Gap of an XYZ ferromagnet at its factorizing field on the stack of honeycomb layers

Spins ½ sit on the stack of honeycomb layers (each site has 3 in-plane bonds and 2 interlayer bonds). H sums a term h over the bonds: P + Q, where P projects on 2|↑↑⟩ − 3|↓↓⟩ and Q on the singlet. Bound the least nonzero level Δ in the limit of large tori.

All bounds are rounded outwards (lower ones down, upper ones up). The percentage width comes from the printed bounds.

In Pauli matrices, h = 1/2 − (25/52)XX′ − (1/52)YY′ − (5/52)(Z + Z′). The two uniform products of |↑⟩ ± (√6/3)|↓⟩ have zero energy, and overlap by 1/5 per site. This H also governs the second moments of a random circuit of Haar gates on sites of dimension 5.

Upper bounds. Call one ground state's spin 0 and the orthogonal spin 1. Then h gives 01 the energy 25/26 and 11 the energy 1/13, with amplitude −1/26 for 01 ↔ 10 and −√6/13 for 01 ↔ 11. Waves of a few flips become orthogonal to both ground states on large tori. One flip spread evenly over all sites costs 5 × 12/13 = 60/13. The normalized uniform waves of one flip, two on in-plane bonds and two on interlayer bonds have the matrix [[60/13,−6/13,−2√6/13], [−6/13,101/13,0], [−2√6/13,0,101/13]], whose lowest level gives Δ ≤ 4.51. Bloch waves of all configurations within 1 move of one flip (7 per cell, 0.03 s) give 4.51, and 96.8% of the best one's weight is on single flips. Allowing up to 4 moves gains nothing in the first 3 digits.

Lower bounds come from H² ≥ γH. In H², products of disjoint bonds are ≥ 0, and adjacent ones obey {h,h′} ≥ −c(h + h′), with c set by the worse parity sector of three spins:
on ↑↑↑, ↓↓↑, ↓↑↓, ↑↓↓: h + h′ = [[16,−12,0,−12], [−12,31,−13,0], [0,−13,26,−13], [−12,0,−13,31]]/26, {h,h′} = [[128,−252,312,−252], [−252,468,−403,313], [312,−403,338,−403], [−252,313,−403,468]]/676, c = 5/26
Also h² = h. So each bond is left with γ = 1 − 8 × 5/26 ≈ −0.54, which proves nothing.

Knabe's argument squares the star of bonds at each site, which counts each adjacent pair once and each h² twice. The star of 5 has gap ≥ 0.939 (a root of 169x⁴ − 1690x³ + 5815x² − 7950x + 3606). Then each bond is left with γ = 0.939 + 0.939 − 1, and Δ ≥ 0.878.
The squares of bonds have gap (26 − 5√2)/13 ≥ 1.456. Square each instead, correct the count of h², and pay c for the adjacent pairs left over. Then the weakest bonds, the in-plane ones, are left with γ = 2 × 1.456 − 1 − 4 × 5/26, and Δ ≥ 1.14.

A semidefinite program instead splits H² − γH, sharing out its nearby products and each P and Q among clusters so that every cluster's operator is ≥ 0:
clusters added | shapes so far | unknown weights | Δ ≥ | seconds
three connected sites | 3 | 8 | fails (≈ −0.54) | 0.02
a site with its neighbours and all their mutual bonds | 4 | 15 | 0.878 | 0.04
loops of 4 and 6 sites | 6 | 27 | 2.55 | 0.09
all connected sets of 4 | 16 | 90 | 2.55 | 0.2
all connected sets of 5 | 46 | 449 | 3.01 | 0.8
two loops with a common bond, up to 7 sites | 48 | 477 | 4.01 | 1
Without the products of disjoint bonds, the last row would give 0.878.

So 4.01 ≤ Δ ≤ 4.51, a width of 11% of the upper bound.